A ladder of bounds on the lowest ¹Σg⁺, ³Σu⁺, ¹Σu⁺ and ³Πu levels of Li₂⁴⁺ at R = 0.8 bohr

Two electrons move in the continuum around fixed nuclei: Li(1) and Li(2) are a distance R apart, where R = 0.8. In atomic units Ĥ = h₁ + h₂ + 1/r₁₂, with h = −∇²/2 − 3/r_Li(1) − 3/r_Li(2). Energies omit the nuclear repulsion, 9/0.8 = 11.25. The point group is D∞h, of whose rotations about the z axis only multiples of 45° are used to sort the states. In each of the sectors ¹Σg⁺ (totally symmetric), ³Σu⁺ (transforming like z), ¹Σu⁺ and ³Πu (transforming like x), the levels are E₀ ≤ E₁ ≤ …, with each multiplet counted once. Enclose E₀.

Bounds are rounded outwards (lower ones and ρ down, upper ones up). Percentage gaps come from the printed numbers.

The simplest bound unites the centres. With the hydrogen-like g_A = −∇²/2 − 6/r_A, h = (1/2)g_Li(1) + (1/2)g_Li(2), so dropping the repulsion and filling each g's shells gives at least −36 for singlets (1s²) and −22.5 for triplets (1s 2s). The states of h below −0.87 are counted by the eigenvalues above 1 of its Birman–Schwinger kernel. Expanding that in 1300 Sturmians, with a bound on the rest, shows that eigenvalue number 31 is at most 0.946, so there are only 30: 6×σg + 4×σu + 4×πu + 2×πg + 2×δg + δu + φu. Gaussian orbitals |i⟩ approximate those, and 2×σg + σu + πg + δg + πu more allow for correlation. Bounds on their residuals prove h ≥ Σ eᵢ|i⟩⟨i| − 0.87(1 − P), where P projects on all 39. These are the main ones used below, with their radius about the centre of charge and their e:

orbital | √⟨r²⟩ | e
1σg | 0.567 | −9.120
1σu | 0.742 | −6.198
1πu | 1.12 | −3.700
2σg | 1.57 | −3.081
2σu | 2.0 | −2.303
3σg | 1.7 | −2.188
2πu | 2.6 | −1.759
3σu | 3.7 | −1.234
4σu | 3.1 | −1.147
3πu | 3.1 | −1.141
4πu | 4.5 | −1.022

¹Σg⁺ has 8·9/2 (σg⊗σg) + 5·6/2 (σu⊗σu) + 5·6/2 (πu⊗πu) + 3·4/2 (πg⊗πg) + 3·4/2 (δg⊗δg) + 1·2/2 (δu⊗δu) + 1·2/2 (φu⊗φu) = 80 configurations. ³Σu⁺ has 8·5 (σg⊗σu) + 5·3 (πu⊗πg) + 3·1 (δg⊗δu) = 58 configurations. ¹Σu⁺ has 8·5 (σg⊗σu) + 5·3 (πu⊗πg) + 3·1 (δg⊗δu) = 58 configurations. ³Πu has 8·5 (σg⊗πu) + 5·3 (σu⊗πg) + 5·3 (πu⊗δg) + 3·1 (πg⊗δu) + 3·1 (δg⊗φu) = 76 configurations. Without repulsion a configuration has its bare energy, the sum of its e. A state with an electron outside P is only known to lie above −9.120 − 0.87 = −9.990, a ceiling on every bound from these orbitals. Bazley's projection restores part of the repulsion: by Cauchy–Schwarz, 1/r₁₂ is at least the operator that is (Q r₁₂ Q)⁻¹ on a set Q of configurations and 0 elsewhere, so that replacement lowers every level.

Alone in Q, a configuration is lifted by 1/⟨r₁₂⟩, which is less than its true ⟨1/r₁₂⟩, while the others stay at their bare energies. The lowest few are:

sector | configuration | bare | ⟨r₁₂⟩ | bare + 1/⟨r₁₂⟩ | ⟨1/r₁₂⟩
¹Σg⁺ | (1σg)² | −9.120 − 9.120 = −18.240 | 0.7298 | −16.87 | 1.81
¹Σg⁺ | (1σu)² | −6.198 − 6.198 = −12.396 | 0.9388 | −11.33 | 1.53
¹Σg⁺ | 1σg 2σg | −9.120 − 3.081 = −12.201 | 1.542 | −11.55 | 0.884
¹Σg⁺ | 1σg 3σg | −9.120 − 2.188 = −11.308 | 1.621 | −10.69 | 0.797
³Σu⁺ | 1σg 1σu | −9.120 − 6.198 = −15.318 | 1.032 | −14.35 | 1.11
³Σu⁺ | 1σg 2σu | −9.120 − 2.303 = −11.423 | 1.929 | −10.90 | 0.621
³Σu⁺ | 1σg 3σu | −9.120 − 1.234 = −10.354 | 3.571 | −10.07 | 0.355
³Σu⁺ | 1σg 4σu | −9.120 − 1.147 = −10.267 | 2.962 | −9.93 | 0.387
¹Σu⁺ | 1σg 1σu | −9.120 − 6.198 = −15.318 | 0.6636 | −13.81 | 2.06
¹Σu⁺ | 1σg 2σu | −9.120 − 2.303 = −11.423 | 1.919 | −10.90 | 0.707
¹Σu⁺ | 1σg 3σu | −9.120 − 1.234 = −10.354 | 3.568 | −10.07 | 0.384
¹Σu⁺ | 1σg 4σu | −9.120 − 1.147 = −10.267 | 2.962 | −9.93 | 0.388
³Πu | 1σg 1πu | −9.120 − 3.700 = −12.820 | 1.225 | −12.00 | 0.959
³Πu | 1σg 2πu | −9.120 − 1.759 = −10.879 | 2.454 | −10.47 | 0.508
³Πu | 1σg 3πu | −9.120 − 1.141 = −10.261 | 2.985 | −9.93 | 0.384
³Πu | 1σg 4πu | −9.120 − 1.022 = −10.142 | 4.270 | −9.91 | 0.307

With Q made of all configurations of the lowest orbitals (18 s in all), each sector's first two levels are bounded as follows:

orbitals | size of Q in ¹Σg⁺ | E₀ ≥ | E₁ ≥ | size of Q in ³Σu⁺ | E₀ ≥ | E₁ ≥ | size of Q in ¹Σu⁺ | E₀ ≥ | E₁ ≥ | size of Q in ³Πu | E₀ ≥ | E₁ ≥
1 | 1 | −16.870 | −12.396 | 0 | −15.318 | −11.423 | 0 | −15.318 | −11.423 | 0 | −12.820 | −10.879
2 | 2 | −16.813 | −12.201 | 1 | −14.349 | −11.423 | 1 | −13.812 | −11.423 | 0 | −12.820 | −10.879
4 | 3 | −16.802 | −12.201 | 1 | −14.349 | −11.423 | 1 | −13.812 | −11.423 | 1 | −12.004 | −10.879
5 | 5 | −16.771 | −11.522 | 2 | −14.334 | −11.423 | 2 | −13.808 | −11.423 | 2 | −11.994 | −10.879
7 | 10 | −16.764 | −11.511 | 6 | −14.320 | −10.891 | 6 | −13.759 | −10.867 | 3 | −11.993 | −10.879
13 | 14 | −16.759 | −11.510 | 8 | −14.319 | −10.889 | 8 | −13.754 | −10.865 | 10 | −11.966 | −10.452
17 | 30 | −16.749 | −11.485 | 22 | −14.311 | −10.874 | 22 | −13.739 | −10.847 | 16 | −11.964 | −10.451
30 | 49 | −16.744 | −11.478 | 34 | −14.309 | −10.874 | 34 | −13.736 | −10.847 | 44 | −11.956 | −10.437
34 | 64 | −16.717 | −11.467 | 49 | −14.263 | −10.847 | 49 | −13.615 | −10.806 | 56 | −11.951 | −10.435
39 | 80 | −16.634 | −11.418 | 58 | −14.251 | −10.846 | 58 | −13.562 | −10.799 | 76 | −11.913 | −10.408

For a normalized ψ of K symmetrized correlated Gaussians, λ = ⟨Ĥ⟩ is an upper bound and r = (Ĥ − λ)ψ is the residual. If λ < ρ ≤ E₁, then (Ĥ − E₀)(Ĥ − ρ) ≥ 0, which gives Temple's E₀ ≥ λ − ‖r‖²/(ρ − λ). Even with half its kinetic energy, h is certified to stay above −13.6. So with T the electrons' kinetic energy and any s > 0, Ĥ + c ≥ (T + s)/2 for c = 27.2 + s/2. Dividing the product by Ĥ + c discounts the residual's short wavelengths, and gives the weighted bound E₀ ≥ λ − μ(ρ + c)/(ρ − λ) for a certified μ ≥ 2⟨r|(T + s)⁻¹|r⟩. Both norms are rounded up far enough to cover the rounding of λ.

¹Σg⁺ has ρ = −11.418, s = 5 and c = 29.7:

K | λ | ‖r‖² | μ | Temple's bound | weighted bound | seconds
2 | −16.312 | 43.1 | 0.446 | −25.12 | −17.979 | 0.1
4 | −16.475 | 30.9 | 0.151 | −22.59 | −17.021 | 0.2
8 | −16.525 | 20.7 | 0.0364 | −20.58 | −16.656 | 0.4
16 | −16.5380 | 8.67 | 0.00587 | −18.24 | −16.5590 | 0.8
32 | −16.53993 | 3.17 | 0.000487 | −17.159 | −16.54167 | 2.0
64 | −16.5401008 | 1.13 | 2.73×10⁻⁵ | −16.761 | −16.5401983 | 5.3
128 | −16.54010983 | 0.469 | 2.30×10⁻⁶ | −16.6317 | −16.54011804 | 15

In the last row ρ − λ = 5.12210983, so the weighted bound subtracts 2.30×10⁻⁶·18.282/5.12210983 ≤ 0.00000821.

³Σu⁺ has ρ = −10.846, s = 5 and c = 29.7:

K | λ | ‖r‖² | μ | Temple's bound | weighted bound | seconds
2 | −13.976 | 52.0 | 0.504 | −30.6 | −17.012 | 0.07
4 | −14.146 | 34.4 | 0.173 | −24.6 | −15.135 | 0.1
8 | −14.215 | 14.9 | 0.0337 | −18.64 | −14.404 | 0.3
16 | −14.2291 | 9.84 | 0.00483 | −17.14 | −14.2561 | 0.7
32 | −14.23098 | 3.74 | 0.000413 | −15.34 | −14.23329 | 1.5
64 | −14.231137 | 0.816 | 2.10×10⁻⁵ | −14.473 | −14.231254 | 4.1
128 | −14.2311447 | 0.485 | 2.49×10⁻⁶ | −14.375 | −14.2311586 | 13

In the last row ρ − λ = 3.3851447, so the weighted bound subtracts 2.49×10⁻⁶·18.854/3.3851447 ≤ 0.0000139.

¹Σu⁺ has ρ = −10.799, s = 5 and c = 29.7:

K | λ | ‖r‖² | μ | Temple's bound | weighted bound | seconds
4 | −13.312 | 32.2 | 0.190 | −26.2 | −14.742 | 0.1
8 | −13.385 | 18.3 | 0.0509 | −20.47 | −13.758 | 0.3
16 | −13.4043 | 9.60 | 0.00882 | −17.09 | −13.4683 | 0.7
32 | −13.40773 | 3.57 | 0.000990 | −14.78 | −13.41491 | 1.5
64 | −13.408095 | 1.52 | 6.80×10⁻⁵ | −13.991 | −13.408588 | 4.3
128 | −13.4081175 | 0.467 | 5.89×10⁻⁶ | −13.588 | −13.4081602 | 14
256 | −13.40811926 | 0.341 | 9.17×10⁻⁷ | −13.539 | −13.40812591 | 47

In the last row ρ − λ = 2.60911926, so the weighted bound subtracts 9.17×10⁻⁷·18.901/2.60911926 ≤ 0.00000665.

³Πu has ρ = −10.408, s = 5 and c = 29.7 (its Gaussians also reach ³Φu, which Bazley's bound puts above −9.990):

K | λ | ‖r‖² | μ | Temple's bound | weighted bound | seconds
4 | −11.854 | 17.6 | 0.0867 | −24.1 | −13.011 | 0.2
8 | −11.889 | 10.0 | 0.0193 | −18.65 | −12.141 | 0.6
16 | −11.8973 | 5.25 | 0.00323 | −15.43 | −11.9392 | 1.2
32 | −11.89863 | 1.96 | 0.000363 | −13.22 | −11.90333 | 2.6
64 | −11.898758 | 0.534 | 5.42×10⁻⁵ | −12.257 | −11.899460 | 6.6
128 | −11.898777 | 0.483 | 8.63×10⁻⁶ | −12.223 | −11.898889 | 22
256 | −11.8987794 | 0.223 | 2.26×10⁻⁶ | −12.049 | −11.8988087 | 75

In the last row ρ − λ = 1.4907794, so the weighted bound subtracts 2.26×10⁻⁶·19.292/1.4907794 ≤ 0.0000293.

Here are the lower bounds together. In brackets is each one's gap to the best upper bound, relative to the ionization energy (the ion's ground energy, from a separate trial function, less this level's upper bound: −9.119 + 16.540 = 7.421 for ¹Σg⁺, −9.119 + 14.231 = 5.112 for ³Σu⁺, −9.119 + 13.408 = 4.289 for ¹Σu⁺, −9.119 + 11.898 = 2.779 for ³Πu).

method | ¹Σg⁺ | ³Σu⁺ | ¹Σu⁺ | ³Πu
united centres | −36 (262%) | −22.5 (162%) | −36 (527%) | −22.5 (381%)
bare | −18.240 (23%) | −15.318 (21%) | −15.318 (45%) | −12.820 (33%)
Bazley, one configuration | −16.870 (4.4%) | −14.349 (2.3%) | −13.812 (9.4%) | −12.004 (3.8%)
Bazley, 39 orbitals | −16.634 (1.3%) | −14.251 (0.39%) | −13.562 (3.6%) | −11.913 (0.51%)
Temple | −16.6317 (1.2%) | −14.375 (2.8%) | −13.539 (3.1%) | −12.049 (5.4%)
weighted | −16.54011804 (0.00011%) | −14.2311586 (0.00027%) | −13.40812591 (0.00016%) | −11.8988087 (0.0011%)
E₀ ∈ | [−16.54011804, −16.54010983] | [−14.2311586, −14.2311447] | [−13.40812591, −13.40811926] | [−11.8988087, −11.8987794]

³Σu⁺ − ¹Σg⁺ is in [2.30895123, 2.30897334], and the first row whose bound on ³Σu⁺ proves that order is "bare". ¹Σu⁺ − ¹Σg⁺ is in [3.13198392, 3.13199878], and the first row whose bound on ¹Σu⁺ proves that order is "bare". ³Πu − ¹Σg⁺ is in [4.64130113, 4.64133864], and the first row whose bound on ³Πu proves that order is "bare". Adding 11.25 for the centres puts ¹Σg⁺ above −5.291, at least 3.709 above separated ground-state Li²⁺ + Li²⁺ (−9/2 − 9/2 = −9). Adding 11.25 for the centres puts ³Σu⁺ above −2.982, at least 6.018 above separated ground-state Li²⁺ + Li²⁺. The lowest triplet is ³Σu⁺, as the same methods give ³Πu ≥ −11.8988087, ³Σg⁺ ≥ −11.501, ³Πg ≥ −10.571 and at least −10.461 in every other sector. The last trial functions have these means, which are not bounds (Σ runs over the electrons, and equivalent centres are averaged):

state | kinetic energy | r₁₂ | 1/r₁₂ | Σ1/r_Li(1)
¹Σg⁺ | 8.928 | 0.805 | 1.597 | 4.511
³Σu⁺ | 11.292 | 1.07 | 1.063 | 4.431
¹Σu⁺ | 10.045 | 0.775 | 1.756 | 4.202
³Πu | 6.983 | 1.33 | 0.880 | 3.294